The one-dimensional soft-Coulomb model of H₅⁺

Four electrons on a continuous line repel by w(r) = 1/√(r² + 1), in atomic units. Fixed nuclei of charges 1, 1, 1, 1 and 1 at x = −3.5, −1, 0.5, 2 and 3.5 attract each with v(x) = −1/√((x + 3.5)² + 1) − 1/√((x + 1)² + 1) − 1/√((x − 0.5)² + 1) − 1/√((x − 2)² + 1) − 1/√((x − 3.5)² + 1). E is the lowest singlet, and E′ the lowest triplet. Nuclear repulsion is not included.

Bounds, including those on v, orbital energies and Onsager's cost, are rounded outwards (lower ones down, upper ones up). Gaps and the percentage recovered come from the printed numbers.

Cutting the line at ±12 with Neumann conditions can only lower E, and v ≥ −0.445 outside. With one, two, three or four electrons out there, their repulsion dropped and the rest bounded as below, the energy is at least −5.661 − 0.445 = −6.106, −4.365 − 2 × 0.445 = −5.255, −2.478 − 3 × 0.445 = −3.813 or −4 × 0.445 = −1.780. So a lower bound for |x| < 12 holds on the whole line, up to −6.106.

At the nuclei, v(−3.5) = −1 − 1/√7.25 − 1/√17 − 1/√31.25 − 1/√50 = −1.934, v(−1) = −1/√7.25 − 1 − 1/√3.25 − 1/√10 − 1/√21.25 = −2.459, v(0.5) = −1/√17 − 1/√3.25 − 1 − 1/√3.25 − 1/√10 = −2.668, v(2) = −1/√31.25 − 1/√10 − 1/√3.25 − 1 − 1/√3.25 = −2.605 and v(3.5) = −1/√50 − 1/√21.25 − 1/√10 − 1/√3.25 − 1 = −2.229. Inside the cuts, orbitals 1 to 4 have energies of at least −2.478, −2.120, −1.782, −1.498. Dropping w gives E ≥ −2 × 2.478 − 2 × 2.120 = −9.196.

Onsager: w is positive definite, so the four electrons with countercharges 0.7, 0.9, 0.7, 0.8 and 0.7 at −3.5, −1, 0.5, 2 and 3.5 have energy ≥ 0, self-terms included. In place of their repulsion, v becomes −0.3/√((x + 3.5)² + 1) − 0.1/√((x + 1)² + 1) − 0.3/√((x − 0.5)² + 1) − 0.2/√((x − 2)² + 1) − 0.3/√((x − 3.5)² + 1), at a cost of ½(4 + 0.7² + 0.9² + 0.7² + 0.8² + 0.7²)w(0) + 1.75w(1.5) + 0.63w(2.5) + 1.21w(3) + 0.49w(4) + 0.63w(4.5) + 0.56w(5.5) + 0.49w(7) ≤ 5.473. The new levels inside the cuts give E ≥ −2 × 0.537 − 2 × 0.381 − 5.473 = −7.309, recovering 71% of w's effect (about 2.66).

A preliminary trial state gives E ≤ −6.53. Bazley's inequality w ≥ P[P(w + c)⁻¹P]⁻¹P − c holds for any projection P and shift c > 0. If P keeps the orbital products with energy under the cutoff −6.53 + 6c, all others stay at or above −6.53, and a finite matrix gives the bound. Projected singly, the pairs in the orbitals (1,1,2,2), even or odd under exchange, would trade means for harmonic means:
pair | number | ⟨w⟩ | 1/⟨1/(w + 0.1)⟩ − 0.1
(1,1) even | 1 | 0.662 | 0.581
(1,2) odd | 3 | 0.528 − 0.132 ≈ 0.396 | 0.356
(1,2) even | 1 | 0.528 + 0.132 ≈ 0.660 | 0.577
(2,2) even | 1 | 0.517 | 0.397
First order is about −9.196 + 0.662 + 3 × 0.396 + 0.660 + 0.517 ≈ −6.169. The cutoff −5.93 keeps 234 singlets and gives −6.547. The best trial state's main configurations in the first eight orbitals have these uncertified weights.
orbitals | energy | in that matrix's lowest state | in the best trial state
(1,1,2,2) | −2 × 2.478 − 2 × 2.120 = −9.196 | 0.4599 | 0.4546
(1,1,2,4) | −2 × 2.478 − 2.120 − 1.498 = −8.574 | 0.2472 | 0.2483
(1,1,2,3) | −2 × 2.478 − 2.120 − 1.782 = −8.858 | 0.1009 | 0.1013
(1,2,2,3) | −2.478 − 2 × 2.120 − 1.782 = −8.500 | 0.0956 | 0.0957
(1,1,3,3) | −2 × 2.478 − 2 × 1.782 = −8.520 | 0.0301 | 0.0301
(1,2,3,4) | −2.478 − 2.120 − 1.782 − 1.498 = −7.878 | 0.0109 | 0.0113
(1,2,3,3) | −2.478 − 2.120 − 2 × 1.782 = −8.162 | 0.0078 | 0.0082
all others | – | 0.0476 | 0.0505

Rayleigh–Ritz with walls at ±12 gives upper bounds, and gaps are relative to w's effect, 2.66.
c | cutoff | Neumann states | lower | upper | gap | time
0.1 | −5.93 | 234 | −6.5462 | −6.5390 | 0.27% | 0.099 s
0.3 | −4.73 | 810 | −6.5422 | −6.5399 | 0.086% | 0.44 s
At the fixed cutoff −5.93, c = 0.005 gives −6.5479, c = 0.05 gives −6.5470, c = 0.1 gives −6.5462 and c = 0.11 gives only the omitted states' −5.93 − 6 × 0.11 = −6.59. Altogether −6.5422 ≤ E ≤ −6.5399.

The same method encloses the other state.
state | bound without w (inside the cuts) | main orbitals and weight | lower | upper | minus E
lowest triplet | −8.858 | (1,1,2,3), 58% | −6.4495 | −6.4470 | [0.0904, 0.0952]

Moving the five nuclei gives:
spacings | nuclear repulsion | that plus E | E′ − E
1.5, 0.5, 0.5, 0.5 | 6.3417 | [−2.1893, −2.1840] | [0.2963, 0.3074]
2, 1, 1, 1 | 4.5341 | [−2.9070, −2.9035] | [0.1735, 0.1834]
2.5, 1.5, 1.5, 1.5 | 3.44772 | [−3.0945, −3.0921] | [0.0904, 0.0952]
3, 2, 2, 2 | 2.7553 | [−3.0970, −3.0935] | [0.0424, 0.0496]
4, 3, 3, 3 | 1.9481 | [−2.9650, −2.9621] | [0.0074, 0.0135]
So along this path the total has a local minimum between (2, 1, 1, 1) and (4, 3, 3, 3).